Temple's bound for BeLiH₂⁸⁺ as an uneven chain

Nuclei 1–4, of charges 1, 4, 1, 3, are fixed on the z axis at 0, 0.6, 1.5 and 2.7. An electron in ℝ³, at distances r₁, …, r₄ from them, has H = −½Δ − 1/r₁ − 4/r₂ − 1/r₃ − 3/r₄ in atomic units. We enclose its ground energy E from a trial function's mean ⟨H⟩ and variance σ².

Bounds are rounded outwards (lower ones down, upper ones up), and gaps come from the printed numbers. Each basis's ⟨H⟩ and Eckart's numerator are rounded up, and ρ and Eckart's denominator down.

The point group is C∞v, and no two sites are equivalent. The distances, which the sums use unrounded, are
site | to 1 | to 2 | to 3 | to 4 | others' charge/distance, summed | ⟨H⟩ in its 1s orbital
1 | 0 | 0.6 | 1.5 | 2.7 | 8.44 | −5.63
2 | 0.6 | 0 | 0.9 | 2.1 | 4.21 | −12.2
3 | 1.5 | 0.9 | 0 | 1.2 | 7.61 | −6.13
4 | 2.7 | 2.1 | 1.2 | 0 | 3.11 | −7.61

The ground state has no node, so the group leaves it unchanged, and all trial functions below are invariant too. If ρ is at most the next level of that symmetry, then ⟨(H−E)(H−ρ)⟩ ≥ 0, so E ≥ ⟨H⟩ − σ²/(ρ − ⟨H⟩) once ⟨H⟩ < ρ. Birman–Schwinger with N Sturmian shells on each of the 4 sites and a bounded tail certifies these floors under the first three such levels:
N | lowest | second | third | time
2 | −16.4 | −12.6 | −8.22 | 20 ms
4 | −13.6 | −9.06 | −6.71 | 20 ms
6 | −12.8 | −8.18 | −6.40 | 30 ms
8 | −12.5 | −7.95 | −6.30 | 40 ms
12 | −12.3 | −7.82 | −6.25 | 80 ms
20 | −12.22 | −7.767 | −6.221 | 0.6 s
So take ρ = −7.77.

As a first trial function u, add up
e^(−15r₁²);
4e^(−2r₂²) + 10e^(−15r₂²).
With T = −½Δ and V = T − H, normalized u has ⟨T⟩ = 6.77, ⟨V⟩ = 18.53, ‖Tu‖² = 156.4, 2⟨Tu,Vu⟩ = 466.0 and ⟨V²⟩ = 522.6. So ⟨H⟩ is in [−11.76, −11.75] and σ² = ‖Hu‖² − ⟨H⟩² ≈ 156.4 − 466.0 + 522.6 − 138.2, from unrounded integrals, is at most 74.9, which gives E ≥ −11.76 − 74.9/3.98 ≥ −30.6.

Now give each site Gaussians with exponents 0.4×2.5ʲ, j = 0–31 for s, 1–10 for p, 1–6 for d and 2–4 for f, and keep their combinations of that symmetry; the interval integrals take 4.1 s. Temple uses the Ritz vector, and Lehmann's bound is Temple's maximized over the basis, which grows in j or in angular momentum, whichever gives the smaller σ². The split is the percentage of σ² within 0.03 of a site, from 0.03 to 0.3, and beyond 0.3 (uncertified).
basis | size | ⟨H⟩ | σ² ≤ | split | Temple | Lehmann | its gap/(−E)
s, j≤3 | 16 | −11.49 | 67.0 | 40/53/7 | −29.6 | −22.4 | 90%
s, j≤6 | 28 | −12.15 | 46.9 | 88/12/<1 | −22.9 | −18.6 | 53%
s, j≤10 | 44 | −12.18 | 9.39 | 98/1/1 | −14.4 | −14.0 | 15%
s, j≤15 | 64 | −12.180 | 1.09 | 89/6/5 | −12.43 | −12.42 | 2.0%
s, j≤20 | 84 | −12.1802 | 0.222 | 46/28/26 | −12.231 | −12.228 | 0.39%
sp, j≤20 | 124 | −12.1837 | 0.125 | 79/10/11 | −12.213 | −12.211 | 0.22%
sp, j≤25 | 144 | −12.18373 | 0.0365 | 29/33/38 | −12.1920 | −12.1910 | 0.060%
spd, j≤25 | 168 | −12.18420 | 0.0112 | 90/5/5 | −12.1868 | −12.1867 | 0.021%
spd, j≤31 | 192 | −12.184206 | 0.00181 | 40/28/32 | −12.18462 | −12.18457 | 0.0030%
spdf, j≤31 | 204 | −12.184209 | 0.00142 | 50/18/32 | −12.18454 | −12.18449 | 0.0023%
In the last row Temple's bound is 0.00142/4.41 ≈ 0.00032 under ⟨H⟩, and beats the Sturmian floor −12.22.

Raising the top exponent from 3815 to 372529 divides σ² by 8.6 and lifts Temple's bound by 2.0, while the unrounded ⟨H⟩ moves by 9×10⁻⁵. A missing cusp costs variance in proportion to (charge × ψ)² at the site. The best ψ has |ψ| = 0.57 at {1}, |ψ| = 4.5 at {2}, |ψ| = 0.20 at {3} and |ψ| = 0.0098 at {4}, which, counting every site, predicts shares of <1%, 100%, <1% and <1%; within 0.03 of the sites, the row s, j≤10 has <1%, 100%, <1% and <1%. In the row s, j≤3, Lehmann's vector cuts Temple's error, measured from −12.184209, 1.7-fold although only 71% of it is the wanted state; 6% is the last row's second Ritz state, at −7.75.

Leaving out some of the 204 functions moves the two unrounded bounds as follows:
left out | ⟨H⟩ rises by | Lehmann falls by
j>10 | 9.2×10⁻⁵ | 1.7
exponents up to 1 | 0.0013 | 0.0028
p | 0.00050 | 0.0042
d | 0.00017 | 0.0023
f | 2.8×10⁻⁶ | 7.4×10⁻⁵
those on {1} | 0.0020 | 0.040
those on {2} | 1.2 | 4.6
those on {3} | 0.00064 | 0.0036
those on {4} | 1.2×10⁻⁵ | 8.0×10⁻⁶

The second level's floor from N = 2, −12.6, is under E itself and can't serve as ρ. With ρ = −9.06 from N = 4, Temple's last gap would be 0.00045 in place of 0.00032. Lehmann's method with two levels under ρ = −6.23 gives E ≥ −12.18442. Its floor for the second level of this symmetry, with the second Ritz value, puts that level in [−7.74911, −7.74881], which is [4.43509, 4.43561] above E. By Eckart's inequality, at most (⟨H⟩ − E)/(ρ − E) ≤ 0.00022/4.41 ≤ 5.0×10⁻⁵ of the last Ritz vector's squared norm lies outside the true state. Altogether −12.18442 ≤ E ≤ −12.184209.